Ground-state bootstrap of coupled anharmonic modes

On the whole of ℝ², with ħ = 1, H = ½(p_x² + p_y²) + V and
  V = x⁴ + y² + 0.25y⁴ + 2x²y² − 0.25x³.
Bound the ground energy E₀ on both sides.

Bounds, including derived ones, are rounded outwards (lower ones down, upper ones up). Widths, growth factors and percentages come from the printed numbers, and keep two significant digits.

The ground state is invariant under y → −y. The partial derivatives of V are
  V_x = 4x³ + 4xy² − 0.75x²
  V_y = 4x²y + y³ + 2y
Stationarity, ⟨[H, O]⟩ = 0, gives
  O = xp_x: ⟨p_x²⟩ = 4⟨x⁴⟩ + 4⟨x²y²⟩ − 0.75⟨x³⟩
  O = yp_y: ⟨p_y²⟩ = 4⟨x²y²⟩ + ⟨y⁴⟩ + 2⟨y²⟩
  O = p_x: 4⟨x³⟩ + 4⟨xy²⟩ − 0.75⟨x²⟩ = 0
So E₀ = ⟨ε⟩, with ε = 3x⁴ + 6x²y² + 0.75y⁴ − 0.625x³ + 2y².

Every state has ⟨O†O⟩ ≥ 0, and the ground state also has ⟨O†[H, O]⟩ ≥ 0, as O cannot lower its energy. For O = ∂_x + W, with a polynomial W, these are ⟨P⟩ ≥ 0 and ⟨N⟩ ≥ 0, where
  P = xV_x + W² − W_x, N = ½V_xx − 2WV_x + 0.5|∇W|², and likewise in the other variables.

From below:
  O = ∂_x − 0.1 + 1.4x: P₁ = 4x⁴ + 4x²y² − 0.75x³ + 1.96x² − 0.28x − 1.39
  O = ∂_y + 1.7y + 0.1xy: P₂ = 4.01x²y² + y⁴ + 0.34xy² + 4.89y² − 0.1x − 1.7
  ε − 0.5P₁ − 0.5P₂ = x⁴ + 1.995x²y² + 0.25y⁴ − 0.25x³ − 0.17xy² − 0.98x² − 0.445y² + 0.19x + 1.545
This equals 1.24 + 1.2x²y² + vᵀGv, where the positive pivots of G's Gaussian elimination show that it is a sum of squares:
  v = (y², x², x, 1), G = [0.25, 0.3975, −0.085, −0.2225; 0.3975, 1, −0.125, −0.52; −0.085, −0.125, 0.06, 0.095; −0.2225, −0.52, 0.095, 0.305], pivots ≈ 0.25, 0.37, 0.031, 0.013
Hence E₀ ≥ 1.24.

From above:
  O = ∂_x + 2.7x: N₃ = −21.6x⁴ − 21.6x²y² + 4.05x³ + 6x² + 2y² − 0.75x + 3.645
  O = ∂_y + 2.3y: N₄ = −18.4x²y² − 4.6y⁴ + 2x² − 7.7y² + 3.645
  −ε − 0.2N₃ − 0.22N₄ − 0.01V_x = 1.32x⁴ + 2.368x²y² + 0.262y⁴ − 0.225x³ − 0.04xy² − 1.6325x² − 0.706y² + 0.15x − 1.5309
This equals −2.07 + Σ vᵀGv:
  v = (y², x², x, 1), G = [0.262, 0.574, −0.0517, −0.36135; 0.574, 1.32, −0.1125, −0.825; −0.0517, −0.1125, 0.0175, 0.075; −0.36135, −0.825, 0.075, 0.5391], pivots ≈ 0.26, 0.062, 0.0073, 0.021
  v = (xy, y), G = [1.22, 0.0317; 0.0317, 0.0167], pivots ≈ 1.2, 0.016
Hence E₀ ≤ 2.07.

Give weight 1 to x and y and weight 2 to each momentum. Both conditions, for all O up to a total weight, and stationarity, for products of two such O, form a semidefinite program in the moments. Its least and greatest ⟨H⟩ bound E₀, and its duals are checked exactly. The width between the bounds is relative to the zero-point energy, E₀ − min V ≈ 1.59.

constraints | free moments | lower | upper | width | seconds
⟨V⟩ with position moments only | 8 | −0.0005 | none | — | 0.01
weight 2, without ⟨O†[H, O]⟩ ≥ 0 | 7 | 1.31 | none | — | 0.02
weight 2 (8 operators) | 10 | 1.31 | 2.03 | 0.45 | 0.02
weight 3 (16 operators) | 20 | 1.5865 | 1.615 | 0.018 | 0.05
weight 4 (30 operators) | 30 | 1.5885846 | 1.58892 | 2.1×10⁻⁴ | 0.1
weight 5 (50 operators) | 48 | 1.58859307 | 1.58859341 | 2.1×10⁻⁷ | 0.6

Trial states give E₀ ≤ 1.5950 (Hartree product) and E₀ ≤ 1.58859309 (44 oscillator states a variable). The bootstrap's upper bound passes the first at weight 4.

With constraints left out at weight 4, each bound's distance from the opposite end of the best interval, [1.58859307, 1.58859309], grows by the factor in brackets:

restriction | lower | upper
no product of two momenta | 1.588518 (×8.8) | 1.58893 (×1.0)
no O above weight 2 mixes variables | 1.5821 (×760) | 1.615 (×81)
⟨O†O⟩ only without momenta | 1.35 (×28000) | 1.630 (×130)
no O of weight 4 acts on x | 1.5871 (×180) | 1.614 (×78)
no O of weight 4 acts on y | 1.58810 (×58) | 1.603 (×44)

The same constraints bound other means. The further columns are uncertified.

mean of | certified at weight 4 | a loose optimum at weight 2, without ⟨O†[H, O]⟩ ≥ 0 | Hartree product state
x | [0.04718, 0.04751] | 0.050 | 0.046
x² | [0.26177, 0.26221] | 0.36 | 0.26
y² | [0.26012, 0.26026] | 0.29 | 0.26
x²y² | [0.06202, 0.06218] | 0.00071 | 0.067
x⁴ | [0.19028, 0.19047] | 0.18 | 0.19
p_x² | [0.98068, 0.98120] | 0.70 | 0.98

O = y − 0.02xy − 0.08x²y − 0.02y³ has zero mean, ⟨O[H, O]⟩ ≤ 0.4648 and ⟨O²⟩ ≥ 0.2423, so E₁ − E₀ ≤ 1.919 (diagonalization gives 1.910). The variance of x is at least 0.259, so the dipole sum rule makes its polarizability at least 4 × 0.259² ≥ 0.268. A Gaussian with variances 0.25 and 0.26, centred at (0.05, 0), gives E₀ ≤ 1.6047, above the best upper bound by 1.0% of the zero-point energy.